Necessary and sufficient conditions for the well e^(−r) + 4r e^(−3r) to bind

In the continuum in three dimensions, H = −∇² − g v(r) (ħ = 1, mass ½), with v(r) = e^(−r) + 4r e^(−3r). For angular momenta ℓ = 0, 1, 2, 3, 4, 6 and 12, bound the coupling at which the first bound state appears.

Bounds and their coefficients are rounded outwards (lower bounds down, sufficient couplings up). The table of lower bounds and the errors come from the printed numbers.

With t = ln r and λ = ℓ + ½, a sector binds exactly when some w(t), which stands for √r times the radial function, has ∫(w′² + λ²w²) dt < g∫q w² dt, where q = r²v. Hölder's inequality and the sharp Sobolev inequality on the line then require g^p I(p) ≥ C(2λ)^(2p−1), with I(p) = ∫q^p dt and C = p^p Γ(p)²/((p − 1)^(p−1) Γ(2p)) (Glaser–Martin–Grosse–Thirring). p = 1 is Bargmann's condition.

I(1) = ∫ [r e^(−r) + 4r²e^(−3r)] dr = 1 + 8/27 = 35/27 ≈ 1.29630, so g ≥ 54λ/35
I(5/4) = ∫ r^(3/2) (e^(−r) + 4r e^(−3r))^(5/4) dr ≈ 1.04424, so g ≥ 2.4907λ^(6/5)
I(3/2) = ∫ r²(e^(−r) + 4r e^(−3r))^(3/2) dr ≈ 0.858882, so g ≥ 2.8263λ^(4/3)
I(2) = ∫ [r³e^(−2r) + 8r⁴e^(−4r) + 16r⁵e^(−6r)] dr = 3/8 + 3/16 + 10/243 = 2347/3888 ≈ 0.603652, so g ≥ 2.9723λ^(3/2)
I(3) = ∫ [r⁵e^(−3r) + 12r⁶e^(−5r) + 48r⁷e^(−7r) + 64r⁸e^(−9r)] dr = 40/243 + 1728/15625 + 34560/823543 + 286720/43046721 ≈ 0.323827, so g ≥ 2.8119λ^(5/3)
I(4) = ∫ [r⁷e^(−4r) + 16r⁸e^(−6r) + 96r⁹e^(−8r) + 256r¹⁰e^(−10r) + 256r¹¹e^(−12r)] dr = 315/4096 + 140/2187 + 8505/262144 + 18144/1953125 + 1925/1679616 ≈ 0.183799, so g ≥ 2.6206λ^(7/4)
I(6) = ∫ [r¹¹e^(−6r) + 24r¹²e^(−8r) + 240r¹³e^(−10r) + 1280r¹⁴e^(−12r) + 3840r¹⁵e^(−14r) + 6144r¹⁶e^(−16r) + 4096r¹⁷e^(−18r)] dr ≈ 0.0642144, so g ≥ 2.3577λ^(11/6)
p → ∞ is Hardy's bound. q peaks at r ≈ 1.54, where dq/dr = −r(r − 2)e^(−r) − 12r²(r − 1)e^(−3r) vanishes, and q ≤ 0.65237 gives g ≥ 1.5328λ².

The resulting lower bounds on g are:
ℓ | p = 1 | 5/4 | 3/2 | 2 | 3 | 4 | 6 | ∞
0 | 0.771 | 1.084 | 1.1216 | 1.050 | 0.885 | 0.779 | 0.661 | 0.383
1 | 2.31 | 4.05 | 4.85 | 5.46 | 5.526 | 5.32 | 4.95 | 3.44
2 | 3.85 | 7.47 | 9.58 | 11.7 | 12.94 | 13.025 | 12.64 | 9.58
3 | 5.40 | 11.1 | 15.0 | 19.4 | 22.68 | 23.47 | 23.43 | 18.7
4 | 6.94 | 15.1 | 20.9 | 28.3 | 34.4 | 36.43 | 37.157 | 31.0
6 | 10.0 | 23.5 | 34.2 | 49.2 | 63.6 | 69.3 | 72.91 | 64.7
12 | 19.2 | 51.5 | 81.9 | 131 | 189 | 217 | 241 | 239

Martin's s-wave condition is g² ∫v dr ∫r²v dr ≥ 1. Here ∫v dr = 1 + 4/9 = 13/9 ≈ 1.44444 and ∫r²v dr = 2 + 8/27 = 62/27 ≈ 2.29630, so g ≥ 0.54.

Any trial w gives a sufficient coupling, the left side's integral over the right's. Calogero's has a kink at r = R, and the Sobolev optimizers are smooth.
ℓ = 0: √min(r/R, R/r) with R = 1.5 gives 1/0.76022, or 1.32. √sech(ln(r/1.4)) gives (3π/8)/1.04562, or 1.12670.
ℓ = 1: min(r/R, R/r)^(3/2) with R = 1.5 gives 3/0.38252, or 7.85. sech²(3 ln(r/1.5)/4) gives (24/5)/0.853594, or 5.624.
ℓ = 2: min(r/R, R/r)^(5/2) with R = 1.5 gives 5/0.24731, or 20.3. sech³(5 ln(r/1.5)/6) gives (64/7)/0.698924, or 13.082.
ℓ = 3: min(r/R, R/r)^(7/2) with R = 1.6 gives 7/0.18097, or 38.7. sech³(7 ln(r/1.5)/6) gives (64/5)/0.540625, or 23.677.
ℓ = 4: min(r/R, R/r)^(9/2) with R = 1.6 gives 9/0.14230, or 63.3. sech⁵(9 ln(r/1.5)/10) gives (1536/77)/0.536492, or 37.183.
ℓ = 6: min(r/R, R/r)^(13/2) with R = 1.6 gives 13/0.099408, or 130.8. sech⁸(13 ln(r/1.5)/16) gives (32768/935)/0.476185, or 73.598.
ℓ = 12: min(r/R, R/r)^(25/2) with R = 1.6 gives 25/0.052014, or 481. sech⁸(25 ln(r/1.5)/16) gives (163840/2431)/0.260405, or 258.9.

A validated node count gives the true thresholds, and relative errors are measured from the middle of its interval. The table has them for the better upper bound and for the best finite p above. Its last columns share out the latter's loss, unless that is negligible, between the two inequalities, in the true state (uncertified).
ℓ | between | upper bound's error | p | its error | Hölder's share | Sobolev's
0 | 1.125916 and 1.125917 | 0.070% | 3/2 | 0.38% | 88% | 12%
1 | 5.5828 and 5.5829 | 0.74% | 3 | 1.0% | 62% | 38%
2 | 13.0585 and 13.0586 | 0.18% | 4 | 0.26% | 63% | 37%
3 | 23.5840 and 23.5841 | 0.39% | 4 | 0.48% | 55% | 45%
4 | 37.1688 and 37.1689 | 0.038% | 6 | 0.032% | 74% | 26%
6 | 73.5284 and 73.5285 | 0.095% | 6 | 0.84% | 52% | 48%
12 | 256.17 and 256.18 | 1.1% | 6 | 5.9% | 51% | 49%